Anisotropic Rabi model: lowest level of a sector

A doublet (σz = ±1, σ₊ = σ₋† = |↑⟩⟨↓|) couples to an untruncated oscillator a. In units of a's quantum,
H = a†a + 0.1σz + 0.6(aσ₊ + a†σ₋) + 0.2(a†σ₊ + aσ₋).
Enclose the lowest energy E among the states that H connects to |0,↓⟩ (no quanta).

Bounds, which may include a small safety margin, are rounded outwards (lower ones down, upper ones up). Gaps, misses and percentage errors come from the printed numbers.

aσ₊ annihilates |0,↓⟩, and a†σ₊ and a†σ₋ alternately generate |0,↓⟩, |1,↑⟩, |2,↓⟩, |3,↑⟩, |4,↓⟩, …. In this chain d(n) = ⟨n|H|n⟩ and β(n) = ⟨n−1|H|n⟩², counting sites from 0.
|2j,↓⟩: d(2j) = 2j − 0.1, β(2j) = 0.36(2j).
|2j+1,↑⟩: d(2j+1) = (2j+1) + 0.1 = 2j + 1.1, β(2j+1) = 0.04(2j+1).
Thus d = −0.1, 1.1, 1.9, 3.1, 3.9, 5.1, 5.9, 7.1, … and β = 0, 0.04, 0.72, 0.12, 1.44, 0.2, 2.16, 0.28, ….

For any weight q > 0, a link can lower the energy by at most qψ(n)² + (β/q)ψ(n−1)², by a completed square. So H ≥ diag R, with R(n) = d(n) − q(n) − β(n+1)/q(n+1) and q(0) = 0. The weights q(2j) = 0.8(2j) and q(2j+1) = 0.8(2j+1) give
R(2j) = 2j − 0.1 − 0.8(2j) − 0.05 = 0.4j − 0.15,
R(2j+1) = 2j + 1.1 − 0.8(2j+1) − 0.45 = 0.4j − 0.15.
So R = −0.15, −0.15, 0.25, 0.25, 0.65, … and E ≥ R(0) = −0.15.

Now keep sites 0 to 3 exact. Beyond site 3, R(n) ≥ R(4) = 0.65 ≥ x = −0.1453, so there the pivots of H − x, eliminated inwards by p(n) = d(n) − x − β(n+1)/p(n+1), are at least q(n). From q(4) = 3.2, rounding down:
p(3): 3.2453 − 1.44/3.2 → 2.7953
p(2): 2.0453 − 0.12/2.7953 → 2.0023
p(1): 1.2453 − 0.72/2.0023 → 0.8857
p(0): 0.0453 − 0.04/0.8857 → 0.0001
All are positive, so E ≥ −0.1453. The state ψ = (100, −23, 10, −1) has Σψ² = 10630 and Σdψ² = −1000 + 581.9 + 190 + 3.1 = −225, and the links subtract 2(2300√0.04 + 230√0.72 + 10√0.12) ≥ 1317.2, so ⟨H⟩ ≤ (−225 − 1317.2)/10630 ≤ −0.145.

The coupling lowers the level by S = d(0) − E ≈ 0.0452. Each row is a separate certificate, whose pivots keep more digits than the worked ones.
last site kept | lower (pivots) | upper (chain cut there) | gap/S | time
1 | −0.151 | −0.132 | 0.42 | 3 ms
2 | −0.14523 | −0.14480 | 0.0095 | 3 ms
3 | −0.145169 | −0.145117 | 0.0012 | 3 ms
4 | −0.14515710 | −0.14515654 | 1.2e-5 | 3 ms
5 | −0.145157006 | −0.145156965 | 9.1e-7 | 3 ms

The bound −0.15 misses by 11% of S, of which 72% is ⟨R⟩ − R(0) and 28% the dropped squares. Uncertified, ⟨a†a⟩ ≈ 0.0657 and ⟨σz⟩ ≈ −0.904.

Second-order perturbation theory about site 0 gives −0.1 − 0.04/1.2 ≈ −0.1333, which is too high by 26% of S. Fourth order adds (0.04/1.2²)(0.04/1.2 − 0.72/2) ≈ −0.0091, and the sum, −0.1424, is too high by 6.1% of S. Without the odd links (rotating-wave approximation) the lowest level is the unpaired |0,↓⟩, at −0.1, which is too high by 100% of S.

With the couplings scaled by λ, new round weights, and the miss and S taken from each row's upper bound:
λ | bound from the least R | E | its miss/S
0.25 | −0.102500 | [−0.102120, −0.102119] | 18%
0.5 | −0.11000 | [−0.10894, −0.10893] | 12%
1.5 | −0.2800 | [−0.2582, −0.2581] | 14%
2 | −0.660 | [−0.547, −0.546] | 26%
3 | −2.340 | [−1.471, −1.470] | 64%